LiH³⁺ at a bond length of 0.8: bounding the mean distance from the nucleus of charge 3 from both sides by a moment bootstrap

An electron moves around two fixed nuclei on the z axis: A, of charge 3, at z = −0.4, and B, of charge 1, at z = 0.4. Its distances are a from A and b from B. E is the ground-state energy. In atomic units, without the constant Coulomb energy between A and B,
  H = −∇²/2 + V, with V = −3/a − 1/b.
Take it as known from a trial state that E ≤ −5.77043. The trial state's other means are not bounds, however. The task is to bound the mean distance from the nucleus of charge 3 in the exact state, without a basis set.

The configurations are |a − b| ≤ 0.8 ≤ a + b. Let c = (a² + b² − 0.64)/(2ab), the cosine of the angle between the directions to A and B. The lowest state is unique and has no nodes, so it is a function of a and b. With Δ = ∇²,
  |∇a|² = 1, |∇b|² = 1, ∇a·∇b = c, Δa = 2/a, Δb = 2/b.
The quantity to bound is the mean of O = a. In the trial state, which comes from a large variational calculation, this mean is about 0.496 (computed).

Let ψ be the lowest state, ⟨X⟩ the mean of X with weight |ψ|², and g = ∇ ln ψ. For any function f, ⟨f(H − E)⟩ = 0, which after integrating by parts reads
  ⟨f|g|²/2 + f(V − E) − Δf/4⟩ = 0.
For any vector field Y, integrating by parts gives
  ⟨Y·g + div Y/2⟩ = 0,
where div(h∇v) = ∇h·∇v + hΔv. Here Y and ∇f must stay bounded near the charges, have no jumps, and grow at most like a power, so that no boundary term is left. The bootstrap keeps a few of these identities, forgets that they come from a wave function, and allows any probability distribution of the configuration and of g that satisfies them. The bound is the most extreme mean of any allowed distribution. An identity that this distribution already satisfies can't improve it alone. One that it violates may not either, if other distributions tie with it. To prove a bound, add the identities with multipliers, so that f and Y become sums. Completing the square in g gives
  ⟨f(V − E) − Δf/4 + div Y/2 − |Y|²/(2f)⟩ ≤ 0, provided that f ≥ 0.
As f ≥ 0, this stays true with E raised to −5.77043. Call the function in these brackets U. Then if O + U ≥ C everywhere, ⟨O⟩ ≥ C, and if O − U ≤ C everywhere, ⟨O⟩ ≤ C. “Proved” means that this was verified rigorously for all configurations by Bernstein subdivision. Proved bounds are rounded outwards. Limits are for ε → 0⁺, and a vanishing probability can still add to a mean that is large there. The distributions are rounded, so they meet even the kept identities only to within about 3% of their terms.

Each round scans a list of 27 simple identities (28 for the upper bound) for single additions, taking each f with its matching Y. It also looks for groups, by adding all the identities up to some degree and, if they gain, dropping the least useful in turn. It sets aside additions that gain too little, are numerically doubtful, or would bring more than 6 new identities or 14 in all. Of the rest it keeps the one with the largest estimate of ln(old gap/new gap)/(n + 1), even if another has a better bound. Here n is the number of identities added, and the gap is to the trial state's mean of O. Any other additions shown are picked afterwards, and only if their bounds are worse and don't nearly tie. The tests on the distributions also come afterwards, and play no part in the choice.

First the lower bound. Start with (1), (2) and (3):
  (1) f = 1: ⟨|g|²⟩/2 − 3⟨1/a⟩ − ⟨1/b⟩ − E = 0.
  (2) Y = ∇a: ⟨∇a·g⟩ + ⟨1/a⟩ = 0.
  (3) Y = ∇b: ⟨∇b·g⟩ + ⟨1/b⟩ = 0.
With f = 0.01 and Y = 0.05∇a + 0.01∇b, ⟨O⟩ ≥ 0.16 is proved.
The allowed distribution with the smallest ⟨O⟩ is about this one (computed), which no wave function has:
  probability 1 at a = 0.164, b = 0.964 (on the axis, on the side of A), with g = −5∇a − ∇b
  probability 5.1ε at a = 0.8 + ε, b = ε (at B), with g = −5∇a − ∇b

Round 1. Some of the candidate identities, tested on this distribution with E = −5.77043:
  (4) f = b²: ⟨b²|g|²⟩/2 − 3/2 − 3⟨b²/a⟩ − ⟨b⟩ − E⟨b²⟩ = 0.
    Here the left side is 16.7 − 1.5 − 17.0 − 1.0 + 5.4 ≈ 2.6.
  (5) Y = b²∇a: ⟨b²∇a·g⟩ + ⟨b²/a⟩ + ⟨bc⟩ = 0.
    Here the left side is −5.58 + 5.67 + 0.96 ≈ 1.05.
  (6) Y = b²∇b: ⟨b²∇b·g⟩ + 2⟨b⟩ = 0.
    Here the left side is −5.58 + 1.93 ≈ −3.65.
  (7) f = b: ⟨b|g|²⟩/2 − ⟨1/b⟩/2 − 1 − 3⟨b/a⟩ − E⟨b⟩ = 0.
    Here the left side is 17.4 − 3.1 − 1.0 − 17.6 + 5.6 ≈ 1.3.
  (8) Y = b∇a: ⟨b∇a·g⟩ + ⟨b/a⟩ + ⟨c⟩/2 = 0.
    Here the left side is −5.78 + 5.88 + 0.50 ≈ 0.60.
  (9) Y = b∇b: ⟨b∇b·g⟩ + 3/2 = 0.
    Here the left side is −5.78 + 1.50 ≈ −4.28.
  (10) f = a: ⟨a|g|²⟩/2 − ⟨1/a⟩/2 − 3 − ⟨a/b⟩ − E⟨a⟩ = 0.
    Here the left side is 2.95 − 3.05 − 3.00 − 4.25 + 0.95 ≈ −6.40.
  (11) Y = a∇a: ⟨a∇a·g⟩ + 3/2 = 0.
    Here the left side is −0.98 + 1.50 ≈ 0.52.
  (12) Y = a∇b: ⟨a∇b·g⟩ + ⟨a/b⟩ + ⟨c⟩/2 = 0.
    Here the left side is −0.98 + 4.25 + 0.50 ≈ 3.77.
Adding identities to those kept so far would give (computed):
  (4), (5) and (6): ⟨O⟩ ≥ 0.25
  (7), (8) and (9): ⟨O⟩ ≥ 0.31
  (7), (8) and (10): ⟨O⟩ ≥ 0.39
  (10), (11) and (12): ⟨O⟩ ≥ 0.30
Keep (7), (8) and (10). Leaving one of them out would give, for example (computed):
  (7) and (10) alone: ⟨O⟩ ≥ 0.22
  (7) and (8) alone: ⟨O⟩ ≥ 0.30
With f = 0.1 − 0.056a + 0.221b and Y = (0.18 + 0.8b)∇a + 0.17∇b, ⟨O⟩ ≥ 0.383 is proved.
The allowed distribution with the smallest ⟨O⟩ is about this one (computed), which no wave function has:
  probability 0.56 at a = 0.34, b = 1.14 (on the axis, on the side of A), with g = −3.28∇a − 0.51∇b
  probability 0.33 at a = 0.19, b = 0.61 (between A and B, on the side of A), with g = −2.98∇a − 0.76∇b
  probability 0.11 at a = 0.907, b = 0.107 (on the axis, on the side of B), with g = −3.65∇a − 2.33∇b
  probability 0.036ε at a = 1/ε, b = 1/ε + 0.8 (far away, on the axis, on the side of A), with g = −4.85∇a

Round 2. Some of the candidate identities, tested on this distribution with E = −5.77043:
  (13) f = ab: ⟨ab|g|²⟩/2 − ⟨a/b⟩/2 − ⟨b/a⟩/2 − ⟨a⟩ − 3⟨b⟩ − ⟨c⟩/2 − E⟨ab⟩ = 0.
    Here the left side tends to +∞.
  (14) Y = ab∇a: ⟨ab∇a·g⟩ + 3⟨b⟩/2 + ⟨ac⟩/2 = 0.
    Here the left side tends to −∞.
  (15) Y = ab∇b: ⟨ab∇b·g⟩ + 3⟨a⟩/2 + ⟨bc⟩/2 = 0.
    Here the left side tends to −∞.
  (11) as above.
    Here the left side is −1.63 + 1.50 ≈ −0.13.
  (16) f = a³: ⟨a³|g|²⟩/2 − 3⟨a⟩ − ⟨a³/b⟩ − 3⟨a²⟩ − E⟨a³⟩ = 0.
    Here the left side tends to +∞.
  (17) Y = a³∇a: ⟨a³∇a·g⟩ + 5⟨a²⟩/2 = 0.
    Here the left side tends to −∞.
  (18) Y = a³∇b: ⟨a³∇b·g⟩ + ⟨a³/b⟩ + 3⟨a²c⟩/2 = 0.
    Here the left side tends to −∞.
  (9) as above.
    Here the left side is −2.22 + 1.50 ≈ −0.72.
Adding identities to those kept so far would give (computed):
  (13), (14) and (15): ⟨O⟩ ≥ 0.428
  (11): ⟨O⟩ ≥ 0.402
  (16), (17) and (18): ⟨O⟩ ≥ 0.437
  (9): ⟨O⟩ ≥ 0.398
Keep (16), (17) and (18). Leaving one of them out would give, for example (computed):
  (16) and (17) alone: ⟨O⟩ ≥ 0.402
  (16) and (18) alone: ⟨O⟩ ≥ 0.431
With f = 0.1442 − 0.089a + 0.15b + 0.006a³ and Y = (0.35 + 0.5b − 0.12a³)∇a + (0.116 + 0.1a³)∇b, ⟨O⟩ ≥ 0.435 is proved.
The allowed distribution with the smallest ⟨O⟩ is about this one (computed), which no wave function has:
  probability 0.379 at a = 0.443, b = 0.399 (on the side of B), with g = −3.26∇a − 0.76∇b
  probability 0.31 at a = 0.15, b = 0.95 (on the axis, on the side of A), with g = −3.02∇a − 0.43∇b
  probability 0.28 at a = 0.67, b = 1.47 (on the axis, on the side of A), with g = −3.42∇a − 0.48∇b
  probability 0.031 at a = 1.03, b = 0.23 (on the axis, on the side of B), with g = −3.57∇a − 2.41∇b

Round 3. Some of the candidate identities, tested on this distribution with E = −5.77043:
  (6) as above.
    Here the left side is −3.22 + 1.73 ≈ −1.49.
  (11) as above.
    Here the left side is −1.53 + 1.50 ≈ −0.03.
  (4) as above.
    Here the left side is 6.51 − 1.50 − 8.72 − 0.86 + 5.46 ≈ 0.89.
  (5) as above.
    Here the left side is −3.49 + 2.91 + 0.59 ≈ 0.01.
  (12) as above.
    Here the left side is −0.770 + 0.736 + 0.158 ≈ 0.124.
  (9) as above.
    Here the left side is −2.38 + 1.50 ≈ −0.88.
Adding identities to those kept so far would give (computed):
  (6): ⟨O⟩ ≥ 0.447
  (11): ⟨O⟩ ≥ 0.443
  (4), (5) and (6): ⟨O⟩ ≥ 0.447
  (12): ⟨O⟩ ≥ 0.446
  (9): ⟨O⟩ ≥ 0.446
  (9) and (11): ⟨O⟩ ≥ 0.466
Keep (9) and (11). With f = 0.35485 − 0.292a + 0.142b + 0.012a³ and Y = (0.837 − 0.6a + 0.53b − 0.04a³)∇a + (0.19 − 0.05b + 0.02a³)∇b, ⟨O⟩ ≥ 0.465 is proved.
The allowed distribution with the smallest ⟨O⟩ is about this one (computed), which no wave function has:
  probability 0.617 at a = 0.353, b = 0.765 (on the side of A), with g = −2.85∇a − 0.42∇b
  probability 0.27 at a = 0.77, b = 1.18 (on the side of A), with g = −3.24∇a − 0.46∇b
  probability 0.074 at a = 0.08, b = 0.88 (on the axis, on the side of A), with g = −2.75∇a − 0.32∇b
  probability 0.032 at a = 0.71, b = 0.09 (between A and B, on the side of B), with g = −2.7∇a − 1.17∇b
  probability 0.007 at a = 1.4, b = 0.6 (on the axis, on the side of B), with g = −3.2∇a − 3.35∇b

Round 4. Some of the candidate identities, tested on this distribution with E = −5.77043:
  (5) as above.
    Here the left side is −2.59 + 2.23 + 0.36 ≈ 0.00.
  (14) as above.
    Here the left side is −1.42 + 1.29 + 0.09 ≈ −0.04.
  (6) as above.
    Here the left side is −1.55 + 1.73 ≈ 0.18.
  (4) as above.
    Here the left side is 4.31 − 1.50 − 6.69 − 0.86 + 4.60 ≈ −0.14.
Adding identities to those kept so far would give (computed):
  (5): no gain (meaning under about 1% of what is left to gain)
  (14): ⟨O⟩ ≥ 0.4669
  (6): ⟨O⟩ ≥ 0.4678
  (4), (5) and (6): ⟨O⟩ ≥ 0.4764
Keep (4), (5) and (6). Leaving one of them out would give, for example (computed):
  (4) and (6) alone: ⟨O⟩ ≥ 0.4703
  (4) and (5) alone: ⟨O⟩ ≥ 0.4706
With f = 0.53567 − 0.323a + 0.251b − 0.08b² + 0.024a³ and Y = (1.167 − 0.7a + 1.23b − 0.4b² + 0.04a³)∇a + (0.4082 − 0.33b + 0.08b² + 0.02a³)∇b, ⟨O⟩ ≥ 0.4757 is proved.

Now the upper bound. Start with (1), (2) and (3).
No bound is found with these alone, so the search first adds (10) and (12).
With f = 0.01 + 0.197a and Y = 0.19∇a + (0.23a − 0.015)∇b, ⟨O⟩ ≤ 0.622 is proved.
The allowed distribution with the largest ⟨O⟩ is about this one (computed), which no wave function has:
  probability 0.84 at a = 0.435, b = 1.235 (on the axis, on the side of A), with g = −1.99∇a − 0.889∇b
  probability 0.16 at a = 0.125, b = 0.675 (between A and B, on the side of A), with g = −5.49∇a − 0.4∇b
  probability 0.68ε at a = 0.8 + ε, b = ε (at B), with g = −1.13∇a − 1.01∇b
  probability 0.23ε at a = 1/ε, b = 1/ε + 0.8 (far away, on the axis, on the side of A), with g = −1.17∇b

Round 1. Some of the candidate identities, tested on this distribution with E = −5.77043:
  (11) as above.
    Here the left side is −1.42 + 1.50 ≈ 0.08.
  (19) f = a²: ⟨a²|g|²⟩/2 − 3/2 − ⟨a²/b⟩ − 3⟨a⟩ − E⟨a²⟩ = 0.
    Here the left side tends to +∞.
  (20) Y = a²∇b: ⟨a²∇b·g⟩ + ⟨a²/b⟩ + ⟨ac⟩ = 0.
    Here the left side tends to −∞.
  (21) Y = a²∇a: ⟨a²∇a·g⟩ + 2⟨a⟩ = 0.
    Here the left side tends to −∞.
  (8) as above.
    Here the left side is −3.81 + 3.25 + 0.34 ≈ −0.22.
Adding identities to those kept so far would give (computed):
  (11): ⟨O⟩ ≤ 0.617
  (19), (20) and (21): ⟨O⟩ ≤ 0.544
  (8): ⟨O⟩ ≤ 0.613
Keep (19), (20) and (21). Leaving one of them out would give, for example (computed):
  (19) and (20) alone: ⟨O⟩ ≤ 0.573
  (19) and (21) alone: ⟨O⟩ ≤ 0.600
With f = 0.0116 + 0.027a + 0.2355a² and Y = (0.049 + 0.5a²)∇a + (0.016 − 0.03a + 0.3a²)∇b, ⟨O⟩ ≤ 0.546 is proved.

Round 2. Adding identities to those kept so far would give (computed):
  (13), (14) and (15): ⟨O⟩ ≤ 0.512
  (8): ⟨O⟩ ≤ 0.532
  (9): ⟨O⟩ ≤ 0.532
  (11): no gain
Keep (13), (14) and (15). Leaving one of them out would give, for example (computed):
  (13) and (14) alone: ⟨O⟩ ≤ 0.522
  (13) and (15) alone: ⟨O⟩ ≤ 0.526
With f = 0.20096 + 0.1341a + 0.062a² + 0.075ab and Y = (0.701 − 0.03a² + 0.4ab)∇a + (0.021 + 0.287a + 0.2a² − 0.12ab)∇b, ⟨O⟩ ≤ 0.5123 is proved.
The allowed distribution with the largest ⟨O⟩ is about this one (computed), which no wave function has:
  probability 0.527 at a = 0.53, b = 0.96 (on the side of A), with g = −2.74∇a − 0.51∇b
  probability 0.2 at a = 0.295, b = 0.505 (between A and B, on the side of A), with g = −2.95∇a − 0.41∇b
  probability 0.13 at a = 0.114, b = 0.914 (on the axis, on the side of A), with g = −3.3∇a − 0.19∇b
  probability 0.099 at a = 1.055, b = 0.365 (on the side of B), with g = −1.87∇a − 1.14∇b
  probability 0.044 at a = 1.3, b = 2.1 (on the axis, on the side of A), with g = −2.54∇a − 0.59∇b

Round 3. Some of the candidate identities, tested on this distribution with E = −5.77043:
  (7) as above.
    Here the left side is 4.01 − 0.69 − 1.00 − 7.33 + 4.93 ≈ −0.08.
  (8) as above.
    Here the left side is −2.59 + 2.44 + 0.17 ≈ 0.02.
  (9) as above.
    Here the left side is −1.57 + 1.50 ≈ −0.07.
  (22) f = a²b: ⟨a²b|g|²⟩/2 − ⟨a²/b⟩/2 − 3⟨b⟩/2 − ⟨a²⟩ − 3⟨ab⟩ − ⟨ac⟩ − E⟨a²b⟩ = 0.
    Here the left side is 1.63 − 0.26 − 1.28 − 0.35 − 1.41 − 0.25 + 2.01 ≈ 0.09.
  (23) Y = a²b∇b: ⟨a²b∇b·g⟩ + 3⟨a²⟩/2 + ⟨abc⟩ = 0.
    Here the left side is −0.865 + 0.528 + 0.282 ≈ −0.055.
  (11) as above.
    Here the left side is −1.51 + 1.50 ≈ −0.01.
  (24) Y = a²b∇a: ⟨a²b∇a·g⟩ + 2⟨ab⟩ + ⟨a²c⟩/2 = 0.
    Here the left side is −1.06 + 0.94 + 0.11 ≈ −0.01.
Adding identities to those kept so far would give (computed):
  (7), (8) and (9): ⟨O⟩ ≤ 0.5099
  (11): no gain
  (22), (23) and (24): ⟨O⟩ ≤ 0.5053
  (8): ⟨O⟩ ≤ 0.5108
Keep (22), (23) and (24). Leaving one of them out would give, for example (computed):
  (22) and (23) alone: no gain
  (22) and (24) alone: ⟨O⟩ ≤ 0.5079
With f = 0.1564 + 0.1142a + 0.104a² − 0.04ab + 0.106a²b and Y = (0.511 + 0.06a² + 0.1ab + 0.5a²b)∇a + (0.0317 + 0.177a + 0.27a² − 0.1ab − 0.14a²b)∇b, ⟨O⟩ ≤ 0.5057 is proved.

Together, 0.4757 ≤ ⟨O⟩ ≤ 0.5057.